Casimir bounds for a Heisenberg magnet in a field on the infinite square lattice with a triangle on each bond

Site i has spin sᵢ and spin vector Sᵢ (ħ = 1), for which its name also stands. Letters name the sites of a cell, subscripts give the cell's coordinates, and H is the sum of h over all translations. Enclose the ground-state energy per cell, e₀, for
  (a) h = a₀₀·a₁₀ + a₀₀·a₀₁ + 4a₀₀·b₀₀ + 4a₁₀·b₀₀ + 4a₀₀·c₀₀ + 4a₀₁·c₀₀ − 20(a₀₀ᶻ + b₀₀ᶻ + c₀₀ᶻ), with spin 3/2 on site a; 2 on sites b and c
  (b) h = 5a₀₀·a₁₀ + 5a₀₀·a₀₁ + 3a₀₀·b₀₀ + 3a₁₀·b₀₀ + 3a₀₀·c₀₀ + 3a₀₁·c₀₀ − 15(a₀₀ᶻ + b₀₀ᶻ + c₀₀ᶻ), with all spins 1

Bounds are rounded outwards (lower ones down, upper ones up). Percentages come from the rounded numbers as printed.

(a) Giving each term its own lowest eigenvalue, e₀ ≥ −379/2. Larger blocks can do better, and the addition of angular momenta solves some of them. Translates of a term count as the same term.

If the spins of two groups of sites add up to p ≥ q, the scalar product of their spin vectors is at least −q(p + 1). Two groups of sites whose spins add up to p and q have, at total spin S, a scalar product of at least [S(S+1) − p(p+1) − q(q+1)]/2. When a block's field μ equals one of its allowed values of S, S(S+1)/2 − μS is least there. Allowing single bonds to take shares of the field, write h as the sum of the left sides in
  8(−b₀₀ᶻ) ≥ −16
  12(−c₀₀ᶻ) ≥ −24
  a₀₁·a₀₀ ≥ −(3/2)·(5/2) = −15/4
  4[a₀₁·c₀₀ − (3/2)(c₀₀ + a₀₁)ᶻ] ≥ 4[(15/4 − 15/4 − 6)/2 − 9/4] = −21
  a₁₀·a₀₀ ≥ −15/4
  4[a₁₀·b₀₀ − (3/2)(b₀₀ + a₁₀)ᶻ] ≥ −21
  4[a₀₀·b₀₀ − (3/2)(a₀₀ + b₀₀)ᶻ] ≥ −21
  (8/3)a₀₀·c₀₀ ≥ −(8/3)·(3/2)·3 = −12
  (4/3)[a₀₀·c₀₀ − (3/2)(a₀₀ + c₀₀)ᶻ] ≥ (4/3)[(15/4 − 15/4 − 6)/2 − 9/4] = −7
The shared terms add up: −8 − 4·(3/2) − 4·(3/2) = −20 for b₀₀ᶻ; −12 − 4·(3/2) − (4/3)·(3/2) = −20 for c₀₀ᶻ; −4·(3/2) − 4·(3/2) − 4·(3/2) − (4/3)·(3/2) = −20 for a₀₀ᶻ; 8/3 + 4/3 = 4 for a₀₀·c₀₀. So e₀ ≥ −259/2 = −129.5.

Allowing stars (a site with some of its neighbours), write h as the sum of the left sides in
  (20/7)[a₀₁·(c₀₀ + b₀₁) − (7/2)(c₀₀ + a₀₁ + b₀₁)ᶻ] ≥ (20/7)[(63/4 − 15/4 − 20)/2 − 49/4] = −325/7
  (20/7)[a₁₀·(b₀₀ + c₁₀) − (7/2)(b₀₀ + a₁₀ + c₁₀)ᶻ] ≥ −325/7
  (9/14)a₁₁·(c₁₀ + b₀₁ + b₁₁ + c₁₁) ≥ −(9/14)·(3/2)·9 = −243/28
  (1/2)a₁₁·(a₁₀ + c₁₀ + a₀₁ + b₀₁ + b₁₁ + c₁₁ + a₂₁ + a₁₂) ≥ −(1/2)·(3/2)·15 = −45/4
Here 20/7 + 9/14 + 1/2 = 4 for a₀₁·c₀₀, a₀₀·b₀₀, a₁₀·b₀₀, a₀₀·c₀₀; −(20/7)·(7/2) − (20/7)·(7/2) = −20 for a₀₀ᶻ, c₀₀ᶻ, b₀₀ᶻ; (1/2)·2 = 1 for a₀₀·a₀₁, a₀₀·a₁₀. So e₀ ≥ −1579/14 ≥ −112.7858.

Over all pairs of a group with total spin S, Σ Sᵢ·Sⱼ = [S(S+1) − Σ sᵢ(sᵢ+1)]/2. Allowing fully connected groups, write h as the sum of the left sides in
  (20/7)[a₁₁·(c₁₀ + b₀₁) − (7/2)(c₁₀ + b₀₁ + a₁₁)ᶻ] ≥ −325/7
  (20/7)[a₀₀·(b₀₀ + c₀₀) − (7/2)(a₀₀ + b₀₀ + c₀₀)ᶻ] ≥ −325/7
  (1/7)a₁₁·(c₁₀ + b₀₁ + b₁₁ + c₁₁) ≥ −(1/7)·(3/2)·9 = −27/14
  a₀₀·b₀₀ + a₀₀·a₁₀ + b₀₀·a₁₀ ≥ (0 − 2·(15/4) − 6)/2 = −27/4
  a₀₀·c₀₀ + a₀₀·a₀₁ + c₀₀·a₀₁ ≥ −27/4
Here 20/7 + 1/7 + 1 = 4 for a₀₁·c₀₀, a₁₀·b₀₀, a₀₀·b₀₀, a₀₀·c₀₀; −(20/7)·(7/2) − (20/7)·(7/2) = −20 for a₀₀ᶻ, c₀₀ᶻ, b₀₀ᶻ. So e₀ ≥ −758/7 ≥ −108.2858. Allowing bipartite blocks (two groups with every bond between them) gains nothing.

For an upper bound, take the state, repeated in every cell, with
  a₀₀ᶻ = −3/2, b₀₀ᶻ = c₀₀ᶻ = 2
A bond between separate factors of the state gives ⟨Sᵢᶻ⟩⟨Sⱼᶻ⟩. This gives ⟨h⟩ = (−3/2)·(−3/2) + (−3/2)·(−3/2) + 4·(−3/2)·2 + 4·2·(−3/2) + 4·(−3/2)·2 + 4·2·(−3/2) − 20·(5/2) = −187/2 = −93.5.

Hence −108.2858 ≤ e₀ ≤ −93.5, a gap of 16% of the trial energy's depth below the spectrum's mean (at 0).

(b) Term by term, e₀ ≥ −89.

Allowing single bonds to take shares of the field, write h as the sum of the left sides in
  6(−b₀₀ᶻ) ≥ −6
  9(−c₀₀ᶻ) ≥ −9
  5a₀₁·a₀₀ ≥ −5·1·2 = −10
  3[a₀₁·c₀₀ − (c₀₀ + a₀₁)ᶻ] ≥ 3[(2 − 2·2)/2 − 1] = −6
  5a₁₀·a₀₀ ≥ −10
  3[a₁₀·b₀₀ − 2(b₀₀ + a₁₀)ᶻ] ≥ 3[(6 − 2·2)/2 − 4] = −9
  3[a₀₀·b₀₀ − (a₀₀ + b₀₀)ᶻ] ≥ −6
  3[a₀₀·c₀₀ − (a₀₀ + c₀₀)ᶻ] ≥ −6
Here −6 − 3·2 − 3 = −15 for b₀₀ᶻ; −9 − 3 − 3 = −15 for c₀₀ᶻ; −3 − 3·2 − 3 − 3 = −15 for a₀₀ᶻ. So e₀ ≥ −62.

Allowing stars, write h as the sum of the left sides in
  3[a₀₁·(c₀₀ + b₀₁) − 2(c₀₀ + a₀₁ + b₀₁)ᶻ] ≥ 3[(6 − 2 − 6)/2 − 4] = −15
  3[a₁₀·(b₀₀ + c₁₀) − 3(b₀₀ + a₁₀ + c₁₀)ᶻ] ≥ 3[(12 − 2 − 6)/2 − 9] = −21
  (5/2)a₁₁·(a₁₀ + a₀₁ + a₂₁ + a₁₂) ≥ −(5/2)·1·5 = −25/2
Here −3·2 − 3·3 = −15 for a₀₀ᶻ, c₀₀ᶻ, b₀₀ᶻ; (5/2)·2 = 5 for a₀₀·a₀₁, a₀₀·a₁₀. So e₀ ≥ −97/2 = −48.5.

Allowing fully connected groups, write h as the sum of the left sides in
  (101/56)a₁₁·(a₁₀ + a₀₁ + a₂₁ + a₁₂) ≥ −(101/56)·1·5 = −505/56
  (45/28)[a₁₁·(c₁₀ + b₀₁ + b₁₁ + c₁₁) − 4(c₁₀ + b₀₁ + a₁₁ + b₁₁ + c₁₁)ᶻ] ≥ (45/28)[(20 − 2 − 20)/2 − 16] = −765/28
  (9/14)[a₀₀·b₀₀ + a₀₀·a₁₀ + b₀₀·a₁₀ − (a₀₀ + b₀₀ + a₁₀)ᶻ] ≥ (9/14)[(2 − 3·2)/2 − 1] = −27/14
  (3/4)[a₀₀·b₀₀ + a₀₀·a₁₀ + b₀₀·a₁₀ − 2(a₀₀ + b₀₀ + a₁₀)ᶻ] ≥ (3/4)[(6 − 3·2)/2 − 4] = −3
  (9/14)[a₀₀·c₀₀ + a₀₀·a₀₁ + c₀₀·a₀₁ − (a₀₀ + c₀₀ + a₀₁)ᶻ] ≥ −27/14
  (3/4)[a₀₀·c₀₀ + a₀₀·a₀₁ + c₀₀·a₀₁ − 2(a₀₀ + c₀₀ + a₀₁)ᶻ] ≥ −3
Here (101/56)·2 + 9/14 + 3/4 = 5 for a₀₀·a₀₁, a₀₀·a₁₀; 45/28 + 9/14 + 3/4 = 3 for a₀₁·c₀₀, a₁₀·b₀₀, a₀₀·b₀₀, a₀₀·c₀₀; −(45/28)·4 − (9/14)·2 − (3/4)·4 − (9/14)·2 − (3/4)·4 = −15 for a₀₀ᶻ; −(45/28)·8 − 9/14 − (3/4)·2 = −15 for c₀₀ᶻ, b₀₀ᶻ. So e₀ ≥ −2587/56 ≥ −46.1965. Allowing bipartite blocks gains nothing.

For an upper bound, take the state, repeated under the translations (x, y) with x + y even, with
  a₀₀ᶻ = b₀₀ᶻ = b₁₀ᶻ = c₀₀ᶻ = c₀₁ᶻ = 1, a₁₀ᶻ = −1
Two cells give e₀ ≤ [5·(−1) + 5·(−1) + 3 + 3·(−1) + 3 + 3·(−1) + 5·(−1) + 5·(−1) + 3·(−1) + 3 + 3·(−1) + 3 − 15·4]/2 = −40.

Hence −46.1965 ≤ e₀ ≤ −40, a gap of 15% of the trial energy's depth below the spectrum's mean (at 0).